The low levels of HeH₁₂¹³⁺ as a centred hexagonal antiprism

Nucleus 1 (charge 2) is at (0,0,0); nuclei 2–7 (charge 1) are at height z = 1.2, 1.2 from the z axis, at azimuths 0°, 60°, …, 300°; nuclei 8–13 (charge 1) are at height z = −1.2, 1.2 from the z axis, at azimuths 30°, 90°, …, 330°. They are held fixed. An electron in ℝ³, at distances r₁, …, r₁₃ from them, has H = −½Δ − 2/r₁ − 1/r₂ − … − 1/r₁₃ in atomic units. Which levels lie below −5.95125, and in what order?

Bounds are rounded outwards (lower ones down, upper ones up). Gaps come from the printed bounds.

The point group D₆d makes the sites within {2–13} equivalent. Its 9 symmetry sectors are named here by a function that belongs to each, about the centroid, (s) being the invariant one and φ the azimuth; (x,y), (xy), (xz), (xyz) and (cos 3φ) are 2-fold. The second level of (s) is called 2(s). One s orbital on each of the 13 sites spans 2×(s), (x,y), (z), (xy), (xz), (xyz) and (cos 3φ), and the 39 p orbitals span 2×(s), 4×(x,y), 3×(z), 3×(xy), 3×(xz), 3×(xyz), 3×(cos 3φ), (sin 6φ) and (z sin 6φ).

The table gives the distances Rᵢⱼ and, from their unrounded values, the potential of the other charges Zⱼ and ⟨H⟩ (rounded up) in each nucleus's own 1s orbital.
site | to 1 | to 2–13 | Σ Zⱼ/Rᵢⱼ | 1s energy
1 | – | 1.70 (×12) | 7.07 | −9.03
2 | 1.70 | 1.2 (×2), 2.08 (×2), 2.4, 2.48 (×2), 2.94 (×2), 3.34 (×2) | 6.31 | −6.28

By Birman–Schwinger, the levels below −(3.45)²/2 are as many as the eigenvalues above 3.45 of Σ ZᵢPᵢₙ/n, where Zᵢ is site i's charge and Pᵢₙ projects on its shell n of Sturmians (hydrogen orbitals with exponent 3.45) in the inner product of −½Δ + 5.95125. Past shell N, replacing 1/n by 0 can only lower that count, and by 1/(N+1) only raise it. The larger count is finite once 14/(N+1) < 3.45, from N = 4 on. Interval arithmetic gives these numbers of levels in each sector, and of states in all:
N | (s) | (x,y) | (z) | (xz) | others | states | time
2 | ≥0 | ≥0 | ≥0 | ≥0 | ≥0 | ≥0 | 10 ms
3 | ≥0 | ≥0 | ≥0 | ≥0 | ≥0 | ≥0 | 10 ms
4 | 1–4 | 0–2 | 0–2 | 0–1 | 0–3 | 1–18 | 60 ms
6 | 1–2 | 1 | 1 | 0–1 | 0 | 4–7 | 0.1 s
8 | 2 | 1 | 1 | 1 | 0 | 7 | 0.2 s
So exactly 7 states, not counting spin, lie below −5.95125.

Moving the exponent from 3.45 until a count changes encloses each level E.
level | N=4 (0.1 s) | N=8 (0.2 s) | N=13 (2.5 s) | functions | last gap/(−E)
1(s) | [−10.2, −7.0] | [−9.13, −8.99] | [−9.087, −9.056] | 517 | 0.3%
2(s) | [−8.18, −4.13] | [−6.88, −6.70] | [−6.824, −6.788] | 517 | 0.5%
1(x,y) | [−7.73, −4.93] | [−7.002, −6.945] | [−6.9898, −6.9820] | 888 | 0.1%
1(z) | [−8.20, −5.25] | [−7.482, −7.436] | [−7.4699, −7.4622] | 513 | 0.1%
1(xz) | [−7.51, −3.84] | [−6.38, −6.24] | [−6.347, −6.330] | 888 | 0.3%
Of 9 pairs of levels in different sectors, these columns order 0, 9 and 9. N = 13 proves 1(s) < 1(z) < 1(x,y) < 2(s) < 1(xz).

The first excitation, to 1(z), costs between 1.58 and 1.63.

With all lengths times 2, N = 13 gives 1(s) in [−5.62, −5.44], 1(z) in [−4.186, −4.172], 1(x,y) in [−4.010, −3.994], 2(s) in [−4.118, −4.064] and 1(xz) in [−3.822, −3.787]. So on the way 1(x,y) crosses 2(s).